Order of two Bloch levels at Γ in a rhombohedral lattice with space group R3̄m

A particle in the infinite continuum has H = −∇² + V, with

V = 0.2 C₁ + 0.2 C₂
C₁ = cos(x + z) + cos(y − z) + cos(x − y − z)
C₂ = cos(x − 2z) + cos(y + 2z) + cos(x − y + 2z)

The coordinates are the phases bᵢ·r of the conventional cell's reciprocal basis, so ∇² = ∂x² + ∂x∂y + ∂y² + 0.75∂z², with energies in units of ħ²b₁²/2m. Reciprocal vectors G = (h, j, l) have integer entries with j + l − h divisible by 3, and |G|² = h² + hj + j² + 0.75l².

At Bloch vector k = (0, 0, 0), sector A is even under (x, y, z) → (−x, −x + y, −z), and odd under (x, x − y, z). Sector B is even under (−x + y, y, z), and odd under (y, x, −z). Bound their lowest levels, E_A and E_B, and Δ = E_B − E_A.

Bounds are rounded outwards (lower ones down, upper ones up), and each term in a sum's upper bound is rounded up. Percentages and bounds on Δ come from the printed numbers.

Term by term V ≥ −(0.2×3 + 0.2×3) = −1.2, and subdividing the cell proves V ≥ v = −0.676.

Sector A has symmetrized waves of kinetic energy 1.75, 3, 3, …, of which eight are needed.

function | kinetic energy t | mean square
f₁ = sin(y − z) − sin(x − y − z) | 1.75 | 1
f₂ = sin(2x − y) − sin(x + y) | 3 | 1
f₃ = sin(x − 2y) | 3 | 1/2
f₄ = sin(y + 2z) − sin(x − y + 2z) | 4 | 1
f₅ = sin(2y + z) − sin(2x − 2y + z) | 4.75 | 1
f₆ = sin(2y − 2z) − sin(2x − 2y − 2z) | 7 | 1
f₇ = sin(2x − y − 3z) − sin(x + y − 3z) | 9.75 | 1
f₈ = sin(x − 2y) cos 3z | 9.75 | 1/4

C₁f₁ = −(1/2) f₂ − f₃ + (1/2) f₄ + (1/2) f₆
C₂f₁ = (1/2) f₁ + (1/2) f₅ − (1/2) f₇ − f₈
Vf₁ = 0.1 f₁ − 0.1 f₂ − 0.2 f₃ + 0.1 f₄ + 0.1 f₅ + 0.1 f₆ − 0.1 f₇ − 0.2 f₈

So f₁ has energy θ = 1.75 + 0.1 = 1.85, and squared couplings (after normalization) w₂ = 0.1² = 0.01, w₃ = 0.2²/2 = 0.02, w₄ = 0.1² = 0.01, w₅ = 0.1² = 0.01, w₆ = 0.1² = 0.01, w₇ = 0.1² = 0.01 and w₈ = 0.2²/4 = 0.01. Orthogonal to f₁, H ≥ t + v ≥ 3 − 0.676 = 2.324. By the Schur complement, any E below 2.324 with Σ w/(t + v − E) ≤ θ − E is a lower bound. At E = 1.778 the sum is 0.03/0.546 + 0.01/1.546 + 0.01/2.296 + 0.01/4.546 + 0.02/7.296 ≤ 0.0550 + 0.0065 + 0.0044 + 0.0022 + 0.0028 = 0.0709, and θ − E = 0.072, so E_A ≥ 1.778. Temple's inequality, with variance Σw = 0.08 and the second level at least 2.324, gives 1.85 − 0.08/0.474 ≥ 1.681. V averages 0 in f₃, so f₁ + u f₃ has energy (1.85 − 0.2 u + 1.5 u²)/(1 + 0.5 u²), and u = 0.17 gives E_A ≤ 1.833.

Sector B starts at t = 1.75, 4, 4.75, …, of which six are needed.

function | t | mean square
g₁ = sin(x + z) − sin(y − z) − sin(x − y − z) | 1.75 | 3/2
g₂ = sin(x − 2z) − sin(y + 2z) − sin(x − y + 2z) | 4 | 3/2
g₃ = sin(2x − z) − sin(2y + z) − sin(2x − 2y + z) | 4.75 | 3/2
g₄ = sin 3z | 6.75 | 1/2
g₅ = sin(2x + 2z) − sin(2y − 2z) − sin(2x − 2y − 2z) | 7 | 3/2
g₆ = [cos(2x − y) + cos(x − 2y) + cos(x + y)] sin 3z | 9.75 | 3/4

C₁g₁ = −g₂ + (1/2) g₅
C₂g₁ = −g₁ + (1/2) g₃ + (3/2) g₄ + g₆
Vg₁ = −0.2 g₁ − 0.2 g₂ + 0.1 g₃ + 0.3 g₄ + 0.1 g₅ + 0.2 g₆

Here θ = 1.75 − 0.2 = 1.55, and w₂ = 0.2² = 0.04, w₃ = 0.1² = 0.01, w₄ = 0.3²/3 = 0.03, w₅ = 0.1² = 0.01 and w₆ = 0.2²/2 = 0.02. E must stay below 4 − 0.676 = 3.324. At E = 1.512 the sum is 0.04/1.812 + 0.01/2.562 + 0.03/4.562 + 0.01/4.812 + 0.02/7.562 ≤ 0.0221 + 0.0040 + 0.0066 + 0.0021 + 0.0027 = 0.0375, and θ − E = 0.038, so E_B ≥ 1.512. Temple's inequality, with variance Σw = 0.11, gives 1.55 − 0.11/1.774 ≥ 1.487. V averages 0 in g₂, so g₁ + u g₂ has energy (1.55 − 0.4 u + 4 u²)/(1 + u²), and u = 0.081 gives E_B ≤ 1.534.

So far −0.321 ≤ Δ ≤ −0.244, which already puts B lower. Now let P project on a sector's n functions of least kinetic energy, listed above or not. Ritz's upper bound ignores the rest. Schur's lower bound keeps the couplings to them, but lowers V to −0.676 among them. Aronszajn's lowers W = V + 0.676 ≥ 0 to WP(PWP)⁻¹PW, and also bounds the second level, which Temple's inequality needs.

sector | n | Ritz (upper) | Schur | Aronszajn | Temple | (upper − best lower)/splitting | time
A | 1 | 1.850 | 1.779 | 1.784 | 1.681 | 22% | 4 ms
A | 3 | 1.8245 | 1.8141 | 1.8146 | 1.7908 | 3.4% | 4 ms
A | 9 | 1.8191 | 1.8164 | 1.8164 | 1.8027 | 0.91% | 5 ms
A | 22 | 1.8166603 | 1.8166574 | 1.8166574 | 1.8166220 | 0.00098% | 5 ms
B | 1 | 1.550 | 1.512 | 1.515 | 1.491 | 12% | 5 ms
B | 3 | 1.5302 | 1.5201 | 1.5204 | 1.5083 | 3.3% | 5 ms
B | 7 | 1.5236 | 1.5211 | 1.5212 | 1.5162 | 0.81% | 4 ms
B | 16 | 1.5213572 | 1.5213529 | 1.5213529 | 1.5213271 | 0.0015% | 5 ms

Hence −0.2953074 ≤ Δ ≤ −0.2953002, and B is lower. Among all the levels at this k (uncertified), E_A is shared by bands 5 and 6 and E_B is band 2.

First-order perturbation theory gives Δ = −0.3. Second order gives 1.85 − 0.03/1.25 − 0.01/2.25 − 0.01/3 − 0.01/5.25 − 0.02/8 ≈ 1.81382 for A, which is provably too low, by about 0.96% of |Δ|. For B it gives 1.55 − 0.04/2.25 − 0.01/3 − 0.03/5 − 0.01/5.25 − 0.02/8 ≈ 1.51848, which is provably too low, by about 0.97% of |Δ|.

Against E_A ≈ 1.816658 (from a more precise calculation), at n = 9 the Ritz value, 1.819009, is 0.002351 too high and the Schur bound, 1.816450, is 0.000208 too low. The omitted part of the state has mean kinetic energy 9.8 and mean potential −0.04 (uncertified), where the bound assumes −0.676. Giving every omitted function the least of their kinetic energies, 9, makes the Schur bound 1.816150, which multiplies its error by 2.4. Using the floor −1.2 instead makes the Schur bound 1.816251, which multiplies its error by 2.0.